Is there a gap in a chain of 4 species with biased exchange?

Each site of an infinite chain has the states |0⟩, |1⟩, |2⟩, |3⟩, and H = Σhᵢ, where hᵢ acts on 2 consecutive sites as P₁ + 3P₂ + P₃ + P₄ + P₅, with orthogonal projectors on
P₁: |02⟩ − 4|20⟩
P₂: 2|03⟩ − 3|30⟩
P₃: 2|12⟩ − 3|21⟩
P₄: |13⟩ − 4|31⟩
P₅: |23⟩ − 4|32⟩
Bound Δ, the infimum of the positive spectrum over all finite defects and domain walls between zero-energy states.

All bounds are rounded outwards (lower ones down, upper ones up). The percentage width comes from the printed bounds, as does the factor after “at least”, which is rounded down.

The moves conserve the counts N(1), N(2) and N(3). Up to period 3, the repeating patterns on which no term acts are 0, 1, 2, 3, 01, 001 and 011.

Upper bounds. H maps a finite defect in such patterns only to other shapes and positions of it, and any positive level among these is at least Δ (z is the Bloch phase per step, tried at ±1). A search of hundreds of defects for low levels gave these examples:
- …000 2 000… only hops, in steps of 1. On it 17H = 17 − 4z − 4z⁻¹. At z = 1 this is 9/17.
- …000 3 000… only hops, in steps of 1. On it 13H = 39 − 18z − 18z⁻¹. At z = 1 this is 3/13.
- …111 2 111… only hops, in steps of 1. On it 13H = 13 − 6z − 6z⁻¹. At z = 1 this is 1/13.

On 3 sites, h₁+h₂ splits the strings on which it acts into connected classes. Those with the lowest nonzero levels are:
002 020 200 (and 5 more with this spectrum): [[1,−4,0], [−4,17,−4], [0,−4,16]]/17, eigenvalues 0, 13/17, 21/17
013 031 301: [[13,−52,0], [−52,412,−306], [0,−306,459]]/221, characteristic polynomial x(221x² − 884x + 471), eigenvalues 0, 0.633, 3.37
023 032 203 230 302 320: [[26,−52,−52,0,0,0], [−52,412,0,0,−306,0], [−52,0,412,−306,0,0], [0,0,−306,472,0,−52], [0,−306,0,0,472,−52], [0,0,0,−52,−52,416]]/221, characteristic polynomial x(3757x² − 15028x + 7756)(3757x³ − 22542x² + 37812x − 16344), eigenvalues 0, 0.609, 0.670, 1.88, 3.39, …
102 120 210: [[13,−52,0], [−52,276,−102], [0,−102,153]]/221, characteristic polynomial x(221x² − 442x + 157), eigenvalues 0, 0.462, 1.54
112 121 211 (and 1 more with this spectrum): [[4,−6,0], [−6,13,−6], [0,−6,9]]/13, eigenvalues 0, 7/13, 19/13
123 132 213 231 312 321: [[81,−52,−102,0,0,0], [−52,221,0,0,−52,0], [−102,0,166,−52,0,0], [0,0,−52,221,0,−52], [0,−52,0,0,276,−102], [0,0,0,−52,−102,361]]/221, eigenvalues 0, 13/17 (×2), 21/17 (×2), 2

A short certificate, checked exactly, is M = {h₁,h₂} + ΣᵢΣ_P aᵢ(P) g(P) Pᵢ ≥ 0, where h = Σg(P) P:
projector | g | a₁, a₂ | g − Σa
P₁ | 1 | 0.44, 0.51 | 0.05
P₂ | 3 | 1, 1.95 | 0.05
P₃ | 1 | 0.57, 0.38 | 0.05
P₄, P₅ | 1 | 0.07, 0.88 | 0.05
The anticommutators have total weight 1 at distance 1, as in H², and farther terms commute and have products ≥ 0. So the translates of M add up to at most H² − 0.05H, and Δ ≥ 0.05.

Lower bounds. Let εₘ be the least nonzero level of m consecutive terms with open ends. Terms more than 1 apart commute, so their products are ≥ 0, and ‖h‖ ≤ 3. Squaring the block and adding its translates, as Knabe did, then gives Δ ≥ (mεₘ − 3)/(m − 1), which no length below makes positive. More flexibly, a semidefinite program makes Σᵢⱼhᵢhⱼ/(m − |i − j|) − γΣhᵢ/m + Y⊗1 − 1⊗Y ≥ 0 on the block, where Y acts on the excited states of m − 1 terms, within each class of strings that they connect. Over all translates Y cancels and only distant products are missing, so H² ≥ γH and Δ ≥ γ.
m | largest matrix | εₘ ≥ | in the class of | unknowns in Y | γ | seconds
2 | 6 | 0.4618 | 102 | 5 | 0.0570 | 0.06
3 | 12 | 0.2910 | 1102 | 72 | 0.0769230 | 0.1
4 | 30 | 0.2155 | 11102 | – | not run | 0.1
5 | 90 | 0.1749 | 111102 | – | not run | 0.3

What mattered at m = 3. Each version of that inequality is limited by a worst block state (uncertified), whose products at distance 0, 1, … add up to about the best γ, in units of its energy. With Y = 0 it has 15, 33, 52% of its energy on successive terms, whereas Y forces equal shares.
version | % of its energy in the leading parts of h | products by distance | γ
Y = 0 | P₄: 52, P₂: 48 | 1.964, −2.086, ≈0 | none
no products beyond distance 1 | P₃: 77, P₁: 15, P₂: 6, P₄: 2, the rest: <1 | 1.1141, −1.0408 | 0.0732
full | P₃: 100 | 1.0000, −0.9231, ≈0 | 0.0769230

So 0.0769230 ≤ Δ ≤ 1/13, a width of under 0.001% of the upper bound. The level ε₅ exceeds Δ by a factor of at least 2.2.